Ground-state bootstrap of a circuit of five Josephson junctions on three islands

Superconducting islands 1, 2 and 3 and the ground, 0, are joined by the junctions 1–0, 1–3 (area 0.75, flux phase π), 2–0, 2–3 (flux phase π) and 3–0. A junction of the default area, 1, has capacitance C and Josephson energy 3, in units of e²/2C. H = 4nᵀc⁻¹n + V, where c is the capacitance matrix in units of C, nⱼ = −i ∂/∂φⱼ counts Cooper pairs, with no cut-off, and
  V = −3 cos φ₁ − 3 cos φ₂ − 3 cos φ₃ + 2.25 cos(φ₁ − φ₃) + 3 cos(φ₂ − φ₃).
Bound the ground energy E₀ on both sides.

Bounds, including derived ones, are rounded outwards (lower ones down, upper ones up). Gaps and growth factors come from the printed numbers.

Here c = [1.75, 0, −0.75; 0, 2, −1; −0.75, −1, 2.75], so the charging energy is (72n₁² + 24n₁n₂ + 48n₁n₃ + 68n₂² + 56n₂n₃ + 56n₃²)/27. The ground state is invariant under (φ₁, φ₂, φ₃) → (−φ₁, −φ₂, −φ₃). For an angle θ, write i[H, θ] = 2κm with [θ, m] = i, and V′ = i[m, V]. The stationarity of m sin tθ is the recursion 2κt⟨m cos tθ m⟩ = ⟨V′ sin tθ⟩ − ½κt³⟨cos tθ⟩. For instance, at t = 1:
  θ = φ₁: κ = 8/3, m = (6n₁ + n₂ + 2n₃)/6, V′ = 3 sin φ₁ + 0.5 sin φ₂ + sin φ₃ − 1.5 sin(φ₁ − φ₃) + 0.5 sin(φ₂ − φ₃)
    ⟨m cos θ m⟩ = (18 − 16⟨cos φ₁⟩ − 9⟨cos φ₃⟩ − 18⟨cos 2φ₁⟩ − 3⟨cos(φ₁ + φ₂)⟩ − 6⟨cos(φ₁ + φ₃)⟩ + 6⟨cos(φ₁ − φ₃)⟩ + 3⟨cos(φ₁ − φ₂)⟩ + 9⟨cos(2φ₁ − φ₃)⟩ − 3⟨cos(φ₁ + φ₂ − φ₃)⟩ + 3⟨cos(φ₁ − φ₂ + φ₃)⟩)/64
  θ = φ₁ − φ₃: κ = 80/27, m = 0.6n₁ − 0.2n₂ − 0.4n₃, V′ = 1.8 sin φ₁ − 0.6 sin φ₂ − 1.2 sin φ₃ − 2.25 sin(φ₁ − φ₃) − 0.6 sin(φ₂ − φ₃)
    ⟨m cos θ m⟩ = (−1215 + 648⟨cos φ₁⟩ + 972⟨cos φ₃⟩ − 1600⟨cos(φ₁ − φ₃)⟩ − 324⟨cos(φ₁ − φ₂)⟩ − 972⟨cos(2φ₁ − φ₃)⟩ + 324⟨cos(φ₁ + φ₂ − φ₃)⟩ − 648⟨cos(φ₁ − 2φ₃)⟩ − 324⟨cos(φ₁ − φ₂ − φ₃)⟩ + 1215⟨cos(2φ₁ − 2φ₃)⟩ + 324⟨cos(φ₁ + φ₂ − 2φ₃)⟩)/6400

For a real periodic F, H is the local energy ε = (H exp F)/exp F plus a positive form in the operators ∂ⱼ − ∂ⱼF. Take
  F = 0.55 cos φ₁ + 0.53 cos φ₂ + 0.49 cos φ₃ − 0.39 cos(φ₁ − φ₃) − 0.53 cos(φ₂ − φ₃)
  ∂₁F = −0.55 sin φ₁ + 0.39 sin(φ₁ − φ₃)
  ∂₂F = −0.53 sin φ₂ + 0.53 sin(φ₂ − φ₃)
  ∂₃F = −0.49 sin φ₃ − 0.39 sin(φ₁ − φ₃) − 0.53 sin(φ₂ − φ₃)
  ε = (−213990 − 176424 cos φ₁ − 188442 cos φ₂ − 160140 cos φ₃ + 54450 cos 2φ₁ + 17490 cos(φ₁ + φ₂) + 32340 cos(φ₁ + φ₃) + 115410 cos(φ₁ − φ₃) − 34026 cos(φ₁ − φ₂) + 47753 cos 2φ₂ + 36358 cos(φ₂ + φ₃) + 188442 cos(φ₂ − φ₃) + 33614 cos 2φ₃ − 51480 cos(2φ₁ − φ₃) + 34026 cos(φ₁ + φ₂ − φ₃) − 30576 cos(φ₁ − 2φ₃) − 17490 cos(φ₁ − φ₂ + φ₃) − 16536 cos(φ₁ − φ₂ − φ₃) − 56180 cos(2φ₂ − φ₃) − 36358 cos(φ₂ − 2φ₃) + 30420 cos(2φ₁ − 2φ₃) + 16536 cos(φ₁ + φ₂ − 2φ₃) + 47753 cos(2φ₂ − 2φ₃))/135000
A sum of squares proves ε ≥ −4.41, so E₀ ≥ −4.41.

At level L, an operator O combines products of up to L of V's exponentials, and of up to L − 1 with one nⱼ. Every state has ⟨O†O⟩ ≥ 0, and the ground state is stationary and has ⟨O†[H, O]⟩ ≥ 0 too. The least and greatest ⟨H⟩ that they allow bound E₀, by exactly checked semidefinite duals. The gap is from the lower bound to the best trial energy, relative to the energy gained from V, −E₀ ≈ 3.58.

L | operators | lower, from ⟨O†O⟩ alone | lower | upper | gap | seconds
1 | 14 | −4.46 | −4.14 | none | 0.16 | 0.1
2 | 78 | −3.669 | −3.604 | −1.51 | 0.0061 | 15

Trial states give E₀ ≤ −2.56 (a product state) and E₀ ≤ −3.582 (all |nⱼ| ≤ 9). With constraints left out at level 2:

restriction | lower | distance from the best trial energy grows by
no exponential multiplies an nⱼ | −3.74 | ×7.2
no product of two exponentials | −3.72 | ×6.3
no new operator uses φ₁ − φ₃ | −3.646 | ×2.9

The constraints bound other means too. The last two columns are uncertified.

mean of | certified at level 2, with ⟨H⟩ ≤ the trial energy | an optimum of ⟨O†O⟩ ≥ 0 at level 1 | product state
cos φ₁ | [0.570, 0.639] | 0.56 | 0.64
cos(φ₁ − φ₃) | [−0.52, −0.41] | −0.50 | −0.18
cos φ₂ | [0.520, 0.608] | 0.55 | 0.64
cos(φ₂ − φ₃) | [−0.608, −0.520] | −0.55 | −0.21

O = 0.3 sin φ₁ + 0.5 sin φ₂ − sin φ₃ + 0.4 sin(φ₁ − φ₃) + 0.5 sin(φ₂ − φ₃) has zero mean, ⟨O[H, O]⟩ ≤ 3.087 and ⟨O²⟩ ≥ 1.998, so E₁ − E₀ ≤ 1.546 (diagonalization gives 1.270). With a flux phase of 0 on junction 2–3 instead, level 2 and a trial state put E₀ in [−5.124, −5.111], lower by at least 1.50. The harmonic approximation min V + ½Σω, with min V ≈ −8.281 and ω ≈ 1.31, 4.72, 4.72, gives −2.906, which is provably too high.